Is there a gap in a qutrit chain with the moves 01 ↔ 02, 10 ↔ 20 and 12 ↔ 21?

Each site of an infinite chain has the states |0⟩, |1⟩, |2⟩, and H = Σhᵢ, where hᵢ acts on 2 consecutive sites as P₁ + P₂ + P₃ + P₄, with orthogonal projectors on
P₁: |01⟩ − 2|02⟩
P₂: |10⟩ − 3|20⟩
P₃: |12⟩ − 2|21⟩
P₄: |11⟩
Bound Δ, the infimum of the positive spectrum over all finite defects and domain walls between zero-energy states.

All bounds are rounded outwards (lower ones down, upper ones up). The percentage width comes from the printed bounds.

The moves conserve the count N(1) + N(2). Up to period 3, the repeating patterns on which no term acts are 0 and 2.

Upper bounds. H maps a finite defect in such patterns only to other shapes and positions of it, and any positive level among these is at least Δ (z is the Bloch phase per step, tried at ±1). A search of hundreds of defects for low levels gave these examples:
- …000 11 000…, …000 21 000…, …000 12 000… and …000 22 000… form a closed class, which stays in place. On it 10H = [[13,−4,−3,0], [−4,17,−4,−3], [−3,−4,13,−4], [0,−3,−4,17]]. Here the lowest level is at most 0.5409, a root of 125x⁴ − 750x³ + 1595x² − 1386x + 391.
- …222 1 222… only hops, in steps of 1. On it 5H = 5 − 2z − 2z⁻¹. At z = 1 this is 1/5.
- …000 1 000… and …000 2 000… form a closed class, which stays in place. On it 10H = [[3,−7], [−7,17]]. Here the lowest level is (10 − 7√2)/10 ≤ 0.0100506.

On 3 sites, h₁+h₂ splits the strings on which it acts into connected classes:
001 002 (and 1 more with this spectrum): [[1,−2], [−2,4]]/5, eigenvalues 0, 1
010 020: [[3,−7], [−7,17]]/10, characteristic polynomial 50x² − 100x + 1, eigenvalues (10 − 7√2)/10, (10 + 7√2)/10
011 012 021 022: [[6,0,−2,0], [0,2,−2,−2], [−2,−2,8,0], [0,−2,0,4]]/5, characteristic polynomial 125x⁴ − 500x³ + 640x² − 280x + 16, eigenvalues 0.0668, 0.904, 1.10, 1.93
101 102 201 202: [[3,−4,−3,0], [−4,9,0,−3], [−3,0,11,−4], [0,−3,−4,17]]/10, eigenvalues 0, 1 (×2), 2
110 120 210 220: [[11,−3,0,0], [−3,11,−4,0], [0,−4,9,−3], [0,0,−3,9]]/10, characteristic polynomial 125x⁴ − 500x³ + 705x² − 410x + 81, eigenvalues 0.420, 0.846, 1.15, 1.58
111: 2
112 121 211: [[6,−2,0], [−2,5,−2], [0,−2,9]]/5, eigenvalues 3/5, 7/5, 2
122 212 221: [[1,−2,0], [−2,5,−2], [0,−2,4]]/5, eigenvalues 0, 3/5, 7/5

A short certificate, checked exactly, is M = 0.287{h₁,h₂} + 0.713{h₂,h₃} + {h₁,h₃} + ΣᵢΣ_P aᵢ(P) Pᵢ ≥ 0, where h = ΣP:
projector | a₁, a₂, a₃ | 1 − Σa
P₁ | 0.285, 0.706, 0.001 | 0.008
P₂ | 0.001, 0.285, 0.706 | 0.008
P₃ | 0.098, 0.27, 0.624 | 0.008
P₄ | 0.1, 0.25, 0.642 | 0.008
The anticommutators have total weight 1 at each distance up to 2, as in H², and farther terms commute and have products ≥ 0. So the translates of M add up to at most H² − 0.008H, and Δ ≥ 0.008.

Lower bounds. Let εₘ be the least nonzero level of m consecutive terms with open ends. Terms more than 1 apart commute, so their products are ≥ 0, and ‖h‖ ≤ 1. Squaring the block and adding its translates, as Knabe did, then gives Δ ≥ (mεₘ − 1)/(m − 1), which no length below makes positive. More flexibly, a semidefinite program makes Σᵢⱼhᵢhⱼ/(m − |i − j|) − γΣhᵢ/m + Y⊗1 − 1⊗Y ≥ 0 on the block, where Y acts on the excited states of m − 1 terms, within each class of strings that they connect. Over all translates Y cancels and only distant products are missing, so H² ≥ γH and Δ ≥ γ.
m | largest matrix | εₘ ≥ | in the class of | unknowns in Y | γ | seconds
2 | 4 | 0.0100 | 010 | 4 | fails (≈ −0.099) | 0.01
3 | 8 | 0.0100 | 0010 | 41 | 0.0100504 | 0.05
4 | 16 | 0.0100 | 00010 | – | not run | 0.02
5 | 32 | 0.0100 | 000010 | – | not run | 0.05
6 | 64 | 0.0100 | 0000010 | – | not run | 0.1
7 | 128 | 0.0100 | 00000010 | – | not run | 0.3

What mattered at m = 3. Each version of that inequality is limited by a worst block state (uncertified), whose products at distance 0, 1, … add up to about the best γ, in units of its energy. With Y = 0 it has 25, 50, 25% of its energy on successive terms (averaged over degenerate states), whereas Y forces equal shares.
version | % of its energy in the leading parts of h | products by distance | γ
Y = 0 | P₁: 50, P₂: 50 | 1.000, −1.485, ≈0 | none
no products beyond distance 1 | P₃: 48, P₁: 41, P₄: 11, the rest: <1 | 1.000, −1.031 | none
full | P₁: 50, P₂: 50 | 1.0000, −0.9899, ≈0 | 0.0100504

So 0.0100504 ≤ Δ ≤ 0.0100506, a width of 0.0020% of the upper bound.